Boundary terms in a cluster bound for the Hubbard model on a chain with triangles, hexagons and five sites per cell at n = 1

Spin-½ electrons move on an infinite one-dimensional lattice with sites A, B, C, D and E in each cell. Each cell's bonds, with the far end's cell offset in brackets, are of four types:
  α: A–B, E–A(1)
  β: A–C, C–A(1)
  γ: B–C, C–E
  δ: D–E, B–D(1)
Coordination numbers are 4 for A and C, 3 for B and E, and 2 for D.

  H = −Σ_bonds t T_ij + Σ_sites U d_i,

with T_ij = Σ_σ (c†_iσ c_jσ + h.c.), n_i = n_i↑ + n_i↓ and d_i = n_i↑ n_i↓. Here t = 1 and U = 6. There is n = 1 electron per site, and e is the ground-state energy per site.

Take the clusters I = C0 E0 A1 B1 and II = B0 C0 D0 E0, with sites numbered 1 to 4 in that order. Sites are named by position, so B1 is site B of cell 1. Which equalities between the means of equivalent operators raise their lower bound on e most, starting from equal weights?

Bounds are rounded outwards (lower ones down, upper ones up). Gaps and percentages come from the printed numbers.

Averaging a ground state over the lattice's symmetries keeps its energy and gives equivalent terms equal means. The equivalent sites are B ~ E. So if a cluster operator h has the same total coefficient, for each type of term, as one cell of H − μ Σ n_i, then 5e − 5μ = ⟨h⟩, which is at least the lowest level λ of h over all sectors of particle number and Sᶻ. Each bound has its own best μ, and a cluster's means refer to a mixture of the lowest states of h with the right density. Cluster I has the bonds α 23 34, β 13, γ 12. Cluster II has the bonds γ 12 24, δ 34. Equal weights on all their symmetric copies give
  h on I = −(T_23 + T_34) − 2 T_13 − (2/3) T_12 + 6 d_3 + 3(d_1 + d_2 + d_4) − μ[n_3 + 0.5(n_1 + n_2 + n_4)],
  h on II = −(2/3)(T_12 + T_24) − 2 T_34 + 3(d_1 + d_2 + d_4) + 6 d_3 − μ[0.5(n_1 + n_2 + n_4) + n_3],
and, adding the two λ, e ≥ −1.1803 at μ ≈ 3.18. The largest sector has 36 states. Some of the means that should agree are (uncertified)
  d_2 in I 0.073, d_4 in I 0.060, d_1 in II 0.064, d_4 in II 0.131;
  d_1 in I 0.111, d_2 in II 0.074;
  T_23 in I 0.298, T_34 in I 0.644;
  T_12 in I 0.536, T_12 in II 1.316, T_24 in II 0.362;
  n_2 in I 1.061, n_4 in I 1.030, n_1 in II 1.000, n_4 in II 0.994;
  n_1 in I 0.915, n_2 in II 1.000.

Upper bounds come from trial states. Uncorrelated sites, filled at random so as to minimize just the on-site terms, have energy 0. A Hartree–Fock state (local spins up to 0.44, hardly any net spin) gives e ≤ −0.4205. Matrix-product states of bond dimension 16, 40 and 100 give e ≤ −0.4695, −0.5071 and −0.5237. A gap is the distance from a lower bound to −0.5237, relative to the energy 0.5237 gained over the uncorrelated sites.

If operators F and G are equivalent in the lattice, a multiple of F − G may be added to h, and the best one forces ⟨F⟩ = ⟨G⟩. We write S_i for the spin at i, X_ij = Σ_σ (c†_iσ c_jσ + h.c.) n_i,−σ and Y_ij = Σ_σ (c†_iσ c_jσ + h.c.)(n_i,−σ − n_j,−σ)². For the five types of operator whose means disagree most, among simple ones on up to three orbitals, imposing just the most violated relation gives
  Y_12 in II − Y_24 in II, with mean 1.044: e ≥ −1.1330;
  T_12 in II − T_24 in II, with mean 0.954: e ≥ −1.1407;
  n_4 T_12 in II − n_1 T_24 in II, with mean 0.946: e ≥ −1.1443;
  S_2·S_4 in II − S_1·S_2 in II, with mean 0.594: e ≥ −1.1193;
  n_1 S_2·S_4 in II − n_4 S_1·S_2 in II, with mean 0.590: e ≥ −1.1200.
Each step below makes such trials and keeps the best, reoptimizing all coefficients. An arrow is a translation, and ~ another symmetry.
step | F | G | their sites | ⟨F⟩, ⟨G⟩ before | both after | lower bound | its rise as a share of the starting gap
1 | S_2·S_4 in II | S_1·S_2 in II | C0 E0 ~ B0 C0 | −0.038, −0.632 | −0.138 | −1.1193 | 9.3%
2 | n_2 T_34 in I | n_4 T_23 in I | E0 A1 B1 ~ B1 E0 A1 | 0.718, 0.376 | 0.525 | −1.1146 | 0.7%
3 | Y_12 in II | Y_12 in I | B0 C0 ~ C0 E0 | 0.607, 0.147 | 0.357 | −1.1040 | 1.6%
4 | n_1 d_4 in II | n_4 d_1 in II | B0 E0 ~ E0 B0 | 0.129, 0.013 | 0.109 | −1.0738 | 4.6%
5 | X_21 in I | X_42 in II | E0 C0 → E0 C0 | 0.442, 0.186 | 0.325 | −1.0597 | 2.1%
6 | n_1 n_2 in II | n_1 n_2 in I | B0 C0 ~ C0 E0 | 1.091, 0.836 | 1.000 | −1.0437 | 2.4%
7 | S_1·S_2 in I | S_2·S_4 in II | C0 E0 → C0 E0 | 0.008, −0.127 | −0.059 | −1.0348 | 1.4%
8 | X_24 in I | X_42 in I | E0 B1 ~ B1 E0 | 0.021, −0.303 | −0.098 | −1.0299 | 0.7%
9 | n_1 n_2 in I | n_2 n_4 in II | C0 E0 → C0 E0 | 0.987, 0.880 | 0.954 | −1.0227 | 1.1%
10 | d_4 in II | d_4 in I | E0 ~ B1 | 0.133, 0.020 | 0.108 | −1.0115 | 1.7%
11 | n_4 in I | n_4 in II | B1 ~ E0 | 1.093, 0.982 | 1.023 | −0.9815 | 4.6%
12 | n_2 d_1 in I | n_1 d_2 in II | E0 C0 ~ B0 C0 | 0.117, 0.022 | 0.082 | −0.9653 | 2.5%
13 | T_12 in II | T_12 in I | B0 C0 ~ C0 E0 | 0.640, 0.458 | 0.550 | −0.9591 | 0.9%
14 | T_34 in I | T_23 in I | A1 B1 ~ E0 A1 | 0.683, 0.539 | 0.648 | −0.9508 | 1.3%
15 | n_1 d_2 in I | n_2 d_1 in II | C0 E0 ~ C0 B0 | 0.093, 0.028 | 0.075 | −0.9477 | 0.5%

At step 11 the largest mismatch, 0.147 between T_34 in I and T_23 in I, would have gained 0.0146, against 0.0300 for the one kept. Steps 1, 2, 3, 4, 5, 6, 7, 8, 9, 12 and 15 bring in operators that h did not contain. Rounded to three decimals, the final certificate, at μ = 3.676, adds to h
  0.001(S_2·S_4 in II − S_1·S_2 in II) − 0.061(n_2 T_34 in I − n_4 T_23 in I) + 0.233(Y_12 in II − Y_12 in I) + 2.298(n_1 d_4 in II − n_4 d_1 in II) + 0.824(X_21 in I − X_42 in II) + 1.57(n_1 n_2 in II − n_1 n_2 in I) + 0.615(S_1·S_2 in I − S_2·S_4 in II) + 0.114(X_24 in I − X_42 in I) + 0.57(n_1 n_2 in I − n_2 n_4 in II) + 3.031(d_4 in II − d_4 in I) + 1.836(n_4 in I − n_4 in II) + 1.715(n_2 d_1 in I − n_1 d_2 in II) + 0.437(T_12 in II − T_12 in I) + 0.584(T_34 in I − T_23 in I) + 0.36(n_1 d_2 in I − n_2 d_1 in II).
With 0, 1, 2, … electrons the lowest levels are about 0.00, −5.90, −10.57, −11.048, −11.048, −11.048, −10.54, −7.47, −2.59 on I; 0.00, −5.73, −9.76, −12.070, −12.071, −12.070, −12.069, −9.43, −4.17 on II. The proved minima give e ≥ [−11.0483 − 12.0714 + 3.676 × 5]/5 ≥ −0.9480. A separate certificate, not shown, has less rounded coefficients, and its own minima over all particle numbers give −0.9477.

Optimizing the weights of H's terms imposes 11 relations and gives −0.9442. Whole families, with P_ij = c†_i↑ c†_i↓ c_j↓ c_j↑ + h.c., S_ij = ½ c†_i σ c_j + h.c. (σ being the Pauli matrices) and R_kij = c†_k↑ c†_k↓ (c_i↓ c_j↑ + c_j↓ c_i↑) + h.c., add to that:
family | more relations | lower bound | share of that gap closed
+ X_ij | 8 | −0.9202 | 5.7%
+ n_i d_j | 8 | −0.9319 | 2.9%
+ S_i·S_j | 3 | −0.9363 | 1.9%
+ d_i d_j | 3 | −0.9373 | 1.6%
+ n_i n_j | 3 | −0.9409 | 0.8%
+ d_k T_ij | 2 | −0.9428 | 0.3%
+ n_k T_ij | 2 | −0.9434 | 0.2%
+ P_ij | 3 | −0.9435 | 0.2%
+ Y_ij | 3 | −0.9437 | 0.1%
+ R_kij | 2 | −0.9437 | 0.1%
+ n_k S_i·S_j | 2 | −0.9437 | 0.1%
+ the families on up to two orbitals together | 31 | −0.9121 | 7.6%
+ the families on up to three orbitals together | 43 | −0.9103 | 8.1%
The first eight families' largest mismatches at the optimized weights are X_24 in I −0.075 against X_42 in I −0.281; n_4 d_2 in I 0.091 against n_2 d_4 in I 0.064; S_1·S_2 in I 0.003 against S_1·S_2 in II −0.258; d_1 d_2 in II 0.019 against d_1 d_2 in I 0.00006; n_1 n_2 in II 0.985 against n_1 n_2 in I 0.962; d_4 T_23 in I 0.116 against d_2 T_34 in I 0.088; n_4 T_23 in I 0.770 against n_2 T_34 in I 0.739; P_23 in I 0.055 against P_34 in I 0.045.
The families d_k S_i·S_j and S_k·S_ij, with four relations in all, gain next to nothing alone and have no row. The last row took 0.7 s from a warm start, and the 15 chosen relations reach 86% of its gain over their starting point.

The gap 0.3866 of the best bound splits among the terms of H by the difference of their uncertified means:
term | coefficient per site | mean in the bound | in the best trial state | part of the gap
d_i on A | 1.2 | 0.1111 | 0.0836 | −0.033
d_i on B and E | 2.4 | 0.1196 | 0.0757 | −0.105
d_i on C | 1.2 | 0.0943 | 0.0843 | −0.012
d_i on D | 1.2 | 0.0861 | 0.0687 | −0.021
T_ij on α bonds | −0.4 | 0.5978 | 0.5401 | 0.023
T_ij on β bonds | −0.4 | 1.3594 | 0.5784 | 0.312
T_ij on γ bonds | −0.4 | 0.4902 | 0.5781 | −0.035
T_ij on δ bonds | −0.4 | 1.4206 | 0.7766 | 0.258

Result: −0.9103 ≤ e ≤ −0.5237, a gap of 74%. The lower bound comes from adding the families on up to three orbitals together, by a separate certificate that is not shown. The best mean-field energy found, −0.4205, is too high by 0.1032 to 0.4898.